Energy bounds for the spin-3/2 Heisenberg chain with bonds from the substitution A → AB, B → BABA

An infinite chain has spins Sₙ of length 3/2 (ħ = 1). A bond of type A adds 0.5 Sₙ·Sₙ₊₁ to H, and one of type B adds Sₙ·Sₙ₊₁. The letters are those of the infinite word that A → AB, B → BABA generates. Bound the ground-state energy per site, e.

Bounds are rounded outwards (lower ones down, upper ones up). Gaps come from the printed bounds.

The word begins ABBABABABAABBABAABBABAAB. The letter counts transform by [[1, 2], [1, 2]], with leading eigenvalue 3, so A and B have frequencies 1/2 and 1/2. Counting longer words in the substituted ones gives theirs likewise. Share each term equally among the windows of three spins that hold it. H is the sum of the windows' operators, so e is at least the mean of their lowest levels.

bonds | frequency | operator | lowest level
AA | 1/8 | 0.25 S₁·S₂ + 0.25 S₂·S₃ | −1.5
AB | 3/8 | 0.25 S₁·S₂ + 0.5 S₂·S₃ | −2.2953
BA | 3/8 | 0.5 S₁·S₂ + 0.25 S₂·S₃ | −2.2953
BB | 1/8 | 0.5 S₁·S₂ + 0.5 S₂·S₃ | −3

So e ≥ −2.2840.

On four spins equal shares give −2.3230. Shares may depend on the word, if they still add up along the chain. These optimized and rounded ones do better:

bonds | frequency | operator | lowest level
AAB | 1/8 | 0.05 S₁·S₂ + 0.3 S₂·S₃ + 0.25 S₃·S₄ | −1.8
ABA | 1/4 | 0.15 S₁·S₂ + 0.5 S₂·S₃ + 0.15 S₃·S₄ | −2.4268
ABB | 1/8 | 0.15 S₁·S₂ + 0.45 S₂·S₃ + 0.3 S₃·S₄ | −2.7
BAA | 1/8 | 0.25 S₁·S₂ + 0.3 S₂·S₃ + 0.05 S₃·S₄ | −1.8
BAB | 1/4 | 0.25 S₁·S₂ + 0.2 S₂·S₃ + 0.25 S₃·S₄ | −2.1717
BBA | 1/8 | 0.3 S₁·S₂ + 0.45 S₂·S₃ + 0.15 S₃·S₄ | −2.7

So e ≥ −2.2747.

From above, cut the chain into blocks in symmetrized ground states, so that cut bonds average to zero. For example, open blocks have ground energies −1.875 for A, −3.750 for B, −6.286 for AAB, −6.000 for ABA, −7.553 for ABB and −8.037 for BAB. Optimized cuts give e ≤ −1.562 for blocks of up to 2 spins, −1.874 for 4, −2.002 for 6 and −2.036 for 8. With up to six, the main blocks are ABBAB (42% of the spins), ABABB (25%) and BABAB (25%). After 6 substitutions A and B become blocks of 486 and 972 spins that tile the chain with the frequencies of A and B. On them, matrix-product states of bond dimension 16 have energies of at most −1045.18 and −2090.08, so the mean energy over the mean length gives e ≤ −2.150.

In the optimized lower bounds below, each window may pass to the next any operator on their common spins, which can beat the shares printed above. A gap is the distance to −2.150, as a fraction of |e| ≈ 2.150.

spins | words | equal shares | gap | optimized | gap | time
3 | 4 | −2.2840 | 6.2% | −2.2840 | 6.2% | 0.3 s
4 | 6 | −2.3230 | 8.0% | −2.273 | 5.7% | 1 s
5 | 9 | −2.231 | 3.8% | −2.202 | 2.4% | 6 s

Hence −2.202 ≤ e ≤ −2.150. The lower bound comes from the optimized windows of five spins in this table, by a separate certificate that is not printed.